Ground state of 19 particles with the inverse-cube repulsion 1/r³ in a hard-walled disc

19 identical classical particles are confined to the disc ρ ≤ 1 in 2 dimensions. Each of the 171 pairs adds v = 1/r³, with r the straight-line distance. Enclose the lowest energy E₀ over all configurations.

Bounds are rounded outwards (lower ones down, upper ones up). Gaps come from the printed bounds, and shares of the gap are rounded so that they add up.

The tangent in r² at r = 1.45 gives v ≥ 0.82004 − 0.23402r² (rounded outwards). All points lie in a ball of squared radius 1, so Σ_pairs r² ≤ 361, and E₀ ≥ 55. A regular 19-gon at ρ = 1 has the distances 0.329, 0.649, 0.952, 1.228, 1.471, 1.674, 1.832, 1.939, 1.993. Unrounded, they give v = 28.03, 3.651, 1.159, 0.5395, 0.3139, 0.2130, 0.1628, 0.1372, 0.1263, so E₀ ≤ 653.

The best of 600 numerical descents (one mirror line), with its particles grouped by ρ, and with distances and energies from the unrounded positions:
particles | ρ | azimuths φ (°) | nearest r | Σv within
1 | 6×10⁻⁵ | – | 0.511 | 0
5 | 0.512 | 64 135 207 280 351 | 0.49 to 0.51 | 28.27
13 | 1 | 0 27 55 83 110 138 166 193 222 249 277 305 332 | 0.47 to 0.48 | 147.02
Pairs between rows add 37.15 (1 with 2), 13.00 (1 with 3), 127.27 (2 with 3). The total, verified and rounded up, gives E₀ ≤ 352.71.

Let K(x, x′) = Σ_m K_m(ρ, ρ′) cos m(φ − φ′). If each K_m is a positive semidefinite form in a few functions of ρ, then Σ_ij K, with i = j included, is a sum of squares. Subtracting it and sharing the one-body terms among the pairs gives E₀ ≥ 171 min [v − 2K(x, x′) + W(x) + W(x′)] with W = −K(x, x)/18. With functions adapted to the trial configuration above, a semidefinite program picks K at sampled positions, and the minimum is then bounded rigorously on small cells that cover all positions. Its dual, the relaxed optimum, is a pair distribution that no configuration need have. The table gives its (uncertified) particle count and mean ρ in zones cut midway between the rows above. Gaps are relative to 19a|v′(a)| = 535, with a = 0.474 the median nearest distance.
functions for m = 0, 1, … | relaxed optimum | lower bound | gap | seconds
3 2 1 1 | 0.96 at 0.04, 0.08 at 0.42, 17.96 at 1 | 155 | 37% | 5.5
4 2 2 2 1 1 1 | 0.04 at 0.12, 3.68 at 0.4, 15.28 at 1 | 283.4 | 13% | 5.8
5 4 3 3 3 2 2 1 1 1 | 0.01 at 0.11, 5 at 0.45, 13.99 at 1 | 341.9 | 2.0% | 6.5
7 6 5 5 4 4 3 3 3 2 2 1 1 1 1 | 0.49 at ≈0, 5.26 at 0.49, 13.25 at 1 | 351.49 | 0.23% | 11
10 8 7 7 6 6 6 5 5 4 4 3 3 3 2 2 2 1 1 1 1 | 0.48 at ≈0, 5.26 at 0.49, 13.26 at 1 | 351.96 | 0.14% | 15

A harmonic costs nothing on a thin ring where its own sum vanishes. On the trial's largest row, the unrounded angles give Σ_ij cos m(φ − φ′) = 2×10⁻⁷, 3×10⁻⁶, 0.0007, 0, 0.03, 9×10⁻⁷, 6×10⁻⁷, 0.06, 2×10⁻⁸, 0.01, 0.0002, 3×10⁻⁵, 168.63, 5×10⁻⁵ for m = 1 to 14. Of the best kernel's gap of 0.75 (with shares from unrounded values), 27% is the trial's Σ_ij K, led by m = 5 (14%), m = 8 (5%) and m = 0 (4%). Passing from sampled positions to whole cells loses 31%, and the rest is pairs above the minimum.

The number n of particles with ρ < 0.25 is 1 in the trial and 0.48 in the best kernel's relaxed optimum. Once n is fixed, pairs with two, one or no particles there can have separate minima. For n = 1 a new kernel gives 18 × 2.38737 + 153 × 2.02143 ≥ 352.25. One more kernel is made for n = 0 and one for n = 2 to 19 together (95 s in all), and each n takes the best bound from any kernel, the earlier ones included:
n | E, at least
0 | 352.15
1 | 352.25
2 | 361.15
3 | 370.95
4 to 19 | 380.19
Bounds above 352.71 rule out all but n = 0 and 1 for a ground state. In all, 352.15 ≤ E₀ ≤ 352.71, a gap of 0.10% against the tangent's 56%.